Weighted Anderson clusters for the spin-1 Heisenberg two-leg ladder with biquadratic exchange

Each cell n ∈ ℤ has spins aₙ and bₙ of length 1 (ħ = 1), and

H = Σₙ [aₙ·aₙ₊₁ + bₙ·bₙ₊₁ + aₙ·bₙ − (aₙ·aₙ₊₁)² − (bₙ·bₙ₊₁)² − (aₙ·bₙ)²].

Bound the ground-state energy per cell, e, by sharing each coupling among its copies in a finite cluster, equally and then optimally.

Gaps come from the printed, rounded bounds.

If the translates of K add up to H, then e is at least K's lowest level. All bounds are verified and rounded outwards. On the consecutive sites a₁, b₁, a₂, b₂ (written a₁…b₂), equal shares give

K = a₁·a₂ + b₁·b₂ + (1/2) (a₁·b₁ + a₂·b₂) − (a₁·a₂)² − (b₁·b₂)² − (1/2) [(a₁·b₁)² + (a₂·b₂)²].

For total spin 0, with a₁ + b₁ of length 0, 1 or 2, the matrix is [[−26/3, −2√3, −2√5/3], [−2√3, −7, −√15], [−2√5/3, −√15, −25/3]]. The sectors of K begin at −13.895 for total spin 0 (3 multiplets), −10.702 for 1 (6), −8.201 for 2 (6), −3 for 3 (3) and 0 for 4 (1). The lowest is a root of λ³ + 24λ² + 162λ + 300. So e ≥ −13.895.

On a₁…b₃, equal shares give

K = (1/2) (a₁·a₂ + a₂·a₃ + b₁·b₂ + b₂·b₃) + (1/3) (a₁·b₁ + a₂·b₂ + a₃·b₃) − (1/2) [(a₁·a₂)² + (a₂·a₃)² + (b₁·b₂)² + (b₂·b₃)²] − (1/3) [(a₁·b₁)² + (a₂·b₂)² + (a₃·b₃)²].

The lowest sectors of K begin at −12.004 for total spin 0 (15 multiplets), −11.076 for 1 (36), −10.044 for 2 (40) and −7.653 for 3 (29). So e ≥ −12.004.

The lowest multiplet has ⟨a₁·b₁⟩ = −1.39, ⟨a₂·b₂⟩ = −0.92 and ⟨a₃·b₃⟩ = −1.39; ⟨(a₁·b₁)²⟩ = 2.85, ⟨(a₂·b₂)²⟩ = 2.15 and ⟨(a₃·b₃)²⟩ = 2.85. To first order, moving part of a positive coupling to a copy with a higher mean, or of a negative coupling to a copy with a lower mean, raises the level. Optimizing and rounding gives

K = 0.5 a₁·a₂ + 0.5 a₂·a₃ + 0.5 b₁·b₂ + 0.5 b₂·b₃ − 0.25 a₁·b₁ + 1.5 a₂·b₂ − 0.25 a₃·b₃ − 0.5 (a₁·a₂)² − 0.5 (a₂·a₃)² − 0.5 (b₁·b₂)² − 0.5 (b₂·b₃)² − 0.25 (a₁·b₁)² − 0.5 (a₂·b₂)² − 0.25 (a₃·b₃)².

The lowest sectors of K begin at −11.5402 for total spin 0, −11.159 for 1, −10.967 for 2 and −9.735 for 3. So e ≥ −11.541.

Matrix-product states of bond dimension χ give e ≤ −9.831 (χ = 2), −10.489 (χ = 4), −10.789 (χ = 8), −10.906 (χ = 16), −10.940 (χ = 32) and −10.942 (χ = 48). For 7 of the 12 clusters tried, picked by their results, the table has the lower bound with equal shares, that level's total spin, and the bound with optimized shares. A gap is the distance to −10.942 as a fraction of that bound's depth below the infinite-temperature energy of −4.

cluster | spins | states | equal shares | total spin | gap | optimized | gap | time
a₁…b₂ | 4 | 81 | −13.895 | 0 | 43% | −13.895 | 43% | 0.01 s
a₁…a₃ | 5 | 243 | −12.406 | 1 | 21% | −12.377 | 21% | 0.05 s
b₁…a₄ | 6 | 729 | −11.415 | 2 | 6.8% | −11.406 | 6.7% | 0.1 s
a₁…a₄ | 7 | 2187 | −11.568 | 1 | 9.0% | −11.313 | 5.3% | 0.3 s
a₁…b₄ | 8 | 6561 | −11.713 | 0 | 11% | −11.254 (unconverged) | 4.5% | 5 s
a₁…a₅ | 9 | 19683 | −11.404 | 1 | 6.7% | −11.151 | 3.0% | 3 s
b₁…b₅ | 9 | 19683 | −11.404 | 1 | 6.7% | −11.151 | 3.0% | 5 s

So −11.151 ≤ e ≤ −10.942. The lower bound comes from the row b₁…b₅, whose shares are listed below. Optimized, a₁…a₄ already beats the −11.404 of nine spins with equal shares. On a₁…a₄ optimizing gains 0.255. With the rest kept equal, reweighting aₙ·aₙ₊₁, bₙ·bₙ₊₁ and aₙ·bₙ alone recovers 93% of the unrounded gain; (aₙ·aₙ₊₁)², (bₙ·bₙ₊₁)² and (aₙ·bₙ)² alone, 76% (separate gains need not add up).

On b₁…b₅, the rounded shares below, listed from left to right, prove e ≥ −11.151. At the optimum, some state of the lowest level gives all copies of a term one mean. The means are uncertified.

term | copies' means at equal shares | new shares | common mean at the optimum | trial state
aₙ·aₙ₊₁ | −1.43, −0.98, −1.38 | 0.23, 0.6, 0.17 | −1.216 | −1.093
bₙ·bₙ₊₁ | −1.38, −1.11, −1.09, −1.34 | 0.14, 0.38, 0.3, 0.18 | −1.179 | −1.093
aₙ·bₙ | −1.12, −1.15, −1.15, −1.39 | 0.04, 0.59, 0.49, −0.12 | −1.260 | −1.345
(aₙ·aₙ₊₁)² | 2.85, 2.23, 2.80 | −0.34, −0.41, −0.25 | 2.496 | 2.357
(bₙ·bₙ₊₁)² | 2.78, 2.38, 2.35, 2.73 | −0.12, −0.28, −0.42, −0.18 | 2.446 | 2.357
(aₙ·bₙ)² | 2.41, 2.41, 2.43, 2.83 | −0.19, −0.41, −0.32, −0.08 | 2.555 | 2.699

Periodic rings have the uncertified energies per cell −10.2302 for 3 cells (above [−11.151, −10.942]), −11.2523 for 4 (below) and −10.7179 for 5 (above).